Boundary terms in a cluster bound for the Hubbard model on the Union Jack lattice at n = 2/3

Spin-½ electrons move on an infinite two-dimensional lattice with sites A and B in each cell. Each cell's bonds, with the far end's cell offset in brackets, are of two types:
  α (half-diagonals): A–B, B–A(1,0), B–A(0,1), B–A(1,1)
  β (sides): A–A(1,0), A–A(0,1)
Coordination numbers are 8 for A, and 4 for B.

  H = −Σ_bonds t T_ij + Σ_sites U d_i,

with T_ij = Σ_σ (c†_iσ c_jσ + h.c.), n_i = n_i↑ + n_i↓ and d_i = n_i↑ n_i↓. Here t = 1 and U = 16. There are n = 2/3 electrons per site, or 4/3 per cell, and e is the ground-state energy per site.

Take the cluster A00 B00 A01 A10, with sites numbered 1 to 4 in that order. Sites are named by position, so B10 is site B of cell (1,0). Which equalities between the means of equivalent operators raise its lower bound on e most, starting from equal weights?

Bounds are rounded outwards (lower ones down, upper ones up). Gaps and percentages come from the printed numbers.

Averaging a ground state over the lattice's symmetries keeps its energy and gives equivalent terms equal means. So if a cluster operator h has the same total coefficient, for each type of term, as one cell of H − μ Σ n_i, then 2e − (4/3)μ = ⟨h⟩, which is at least the lowest level λ of h over all sectors of particle number and Sᶻ. Each bound has its own best μ, and a cluster's means refer to a mixture of the lowest states of h with the right density. The cluster has the bonds α 12 23 24, β 13 14. Equal weights give
  h = −(4/3)(T_12 + T_23 + T_24) − (T_13 + T_14) + (16/3)(d_1 + d_3 + d_4) + 16 d_2 − μ[(1/3)(n_1 + n_3 + n_4) + n_2],
and e ≥ −2.2504 at μ ≈ 1.80. The largest sector has 36 states. Some of the means that should agree are (uncertified)
  T_12 1.058, T_23 0.809;
  n_1 0.615, n_3 0.685.

Upper bounds come from trial states. Uncorrelated sites, filled at random so as to minimize just the on-site terms, have energy 0. A Hartree–Fock state in a tripled cell (local spins up to 0.40, a net spin of 0.16 per site, densities that differ by up to 0.45 on equivalent sites) gives e ≤ −0.9078. Separate strips holding 7/9 of the bonds, in matrix-product states of bond dimension 120, give e ≤ −1.0697. A gap is the distance from a lower bound to −1.0697, relative to the energy 1.0697 gained over the uncorrelated sites.

If operators F and G are equivalent in the lattice, a multiple of F − G may be added to h, and the best one forces ⟨F⟩ = ⟨G⟩. Below, operators are averaged over the permutations generated by (3 4). We write S_i for the spin at i, X_ij = Σ_σ (c†_iσ c_jσ + h.c.) n_i,−σ, Y_ij = Σ_σ (c†_iσ c_jσ + h.c.)(n_i,−σ − n_j,−σ)², S_ij = ½ c†_i σ c_j + h.c. (σ being the Pauli matrices) and R_kij = c†_k↑ c†_k↓ (c_i↓ c_j↑ + c_j↓ c_i↑) + h.c. For the five types of operator whose means disagree most, among simple ones on up to three orbitals, imposing just the most violated relation gives
  n_3 T_12 − n_1 T_23, with mean 0.264: e ≥ −2.1691;
  T_12 − T_23, with mean 0.249: e ≥ −2.1874;
  Y_12 − Y_23, with mean 0.150: e ≥ −2.2342;
  S_2·S_3 − S_1·S_2, with mean 0.088: e ≥ −2.2321;
  n_1 S_2·S_3 − n_3 S_1·S_2, with mean 0.083: e ≥ −2.1954.
Each step below makes such trials and keeps the best, reoptimizing all coefficients. An arrow is a translation, and ~ another symmetry.
step | F | G | their sites | ⟨F⟩, ⟨G⟩ before | both after | lower bound | its rise as a share of the starting gap
1 | n_3 T_12 | n_1 T_23 | A01 A00 B00 ~ A00 B00 A01 | 0.634, 0.370 | 0.419 | −2.1691 | 6.9%
2 | S_3·S_12 | S_1·S_23 | A01 A00 B00 ~ A00 B00 A01 | −0.186, −0.262 | −0.215 | −2.1396 | 2.5%
3 | Y_12 | Y_23 | A00 B00 ~ B00 A01 | 0.410, 0.369 | 0.386 | −2.1383 | 0.1%
4 | X_21 | X_23 | B00 A00 ~ B00 A01 | 0.187, 0.177 | 0.180 | −2.1368 | 0.1%
5 | X_12 | X_32 | A00 B00 ~ A01 B00 | 0.227, 0.220 | 0.222 | −2.1353 | 0.1%
6 | n_2 n_3 | n_1 n_2 | B00 A01 ~ A00 B00 | 0.380, 0.356 | 0.367 | −2.1331 | 0.2%
7 | X_31 | X_13 | A01 A00 ~ A00 A01 | 0.168, 0.149 | 0.157 | −2.1302 | 0.2%
8 | S_1·S_2 | S_2·S_3 | A00 B00 ~ B00 A01 | −0.171, −0.175 | −0.174 | −2.1301 | 0.01%
9 | R_312 | R_123 | A01 A00 B00 ~ A00 B00 A01 | 0.160, 0.157 | 0.158 | −2.1298 | 0.03%

At step 2 the largest mismatch, 0.132 between Y_12 and Y_23, would have gained 0.0113, against 0.0295 for the one kept. Steps 1, 2, 3, 4, 5, 6, 7, 8 and 9 bring in operators that h did not contain. Rounded to three decimals, the final certificate, at μ = 2.768, adds to h
  0.424(n_3 T_12 − n_1 T_23) + 0.993(S_3·S_12 − S_1·S_23) − 1.355(Y_12 − Y_23) + 2.385(X_21 − X_23) + 2.049(X_12 − X_32) + 0.701(n_2 n_3 − n_1 n_2) + 0.459(X_31 − X_13) + 0.213(S_1·S_2 − S_2·S_3) + 0.353(R_312 − R_123).
With 0, 1, 2, … electrons the lowest levels are about 0.00, −4.85, −7.950, −7.950, −7.950, −7.34, −4.07, 3.61, 20.93. The proved minimum gives e ≥ [−7.9503 + 2.768 × 4/3]/2 ≥ −2.1299. Keeping more decimals of the minimum gives −2.1298.

Optimizing the weights of H's terms imposes 3 relations and gives −2.1508. Whole families, with P_ij = c†_i↑ c†_i↓ c_j↓ c_j↑ + h.c., add to that:
family | more relations | lower bound | share of that gap closed
+ X_ij | 3 | −2.1367 | 1.3%
+ S_k·S_ij | 1 | −2.1410 | 0.9%
+ R_kij | 1 | −2.1410 | 0.9%
+ n_i n_j | 1 | −2.1427 | 0.7%
+ n_i d_j | 3 | −2.1451 | 0.5%
+ S_i·S_j | 1 | −2.1465 | 0.4%
+ Y_ij | 1 | −2.1485 | 0.2%
+ n_k T_ij | 1 | −2.1492 | 0.1%
+ n_k S_i·S_j | 1 | −2.1494 | 0.1%
+ d_k T_ij | 1 | −2.1501 | 0.1%
+ the families on up to two orbitals together | 11 | −2.1331 | 1.6%
+ the families on up to three orbitals together | 17 | −2.1283 | 2.1%
The first eight families' largest mismatches at the optimized weights are X_21 0.197 against X_23 0.161; S_3·S_12 −0.207 against S_1·S_23 −0.231; R_312 0.181 against R_123 0.138; n_1 n_2 0.384 against n_2 n_3 0.360; n_2 d_1 0.007 against n_2 d_3 0.004; S_2·S_3 −0.149 against S_1·S_2 −0.210; Y_12 0.401 against Y_23 0.361; n_3 T_12 0.446 against n_1 T_23 0.423.
The families P_ij, d_i d_j and d_k S_i·S_j, with three relations in all, gain next to nothing alone and have no row. The last row took 0.2 s from a warm start, and the nine chosen relations reach 99% of its gain over their starting point.

The gap 1.0586 of the best bound splits among the terms of H by the difference of their uncertified means:
term | coefficient per site | mean in the bound | in the best trial state | part of the gap
d_i on A | 8 | 0.02655 | 0.01292 | −0.109
d_i on B | 8 | 0.02066 | 0.00729 | −0.107
T_ij on α bonds | −2 | 0.85949 | 0.46251 | 0.794
T_ij on β bonds | −1 | 0.78693 | 0.30643 | 0.481

Result: −2.1283 ≤ e ≤ −1.0697, a gap of 99%. The lower bound comes from adding the families on up to three orbitals together, by a separate certificate that is not shown. The best mean-field energy found, −0.9078, is too high by 0.1619 to 1.2205.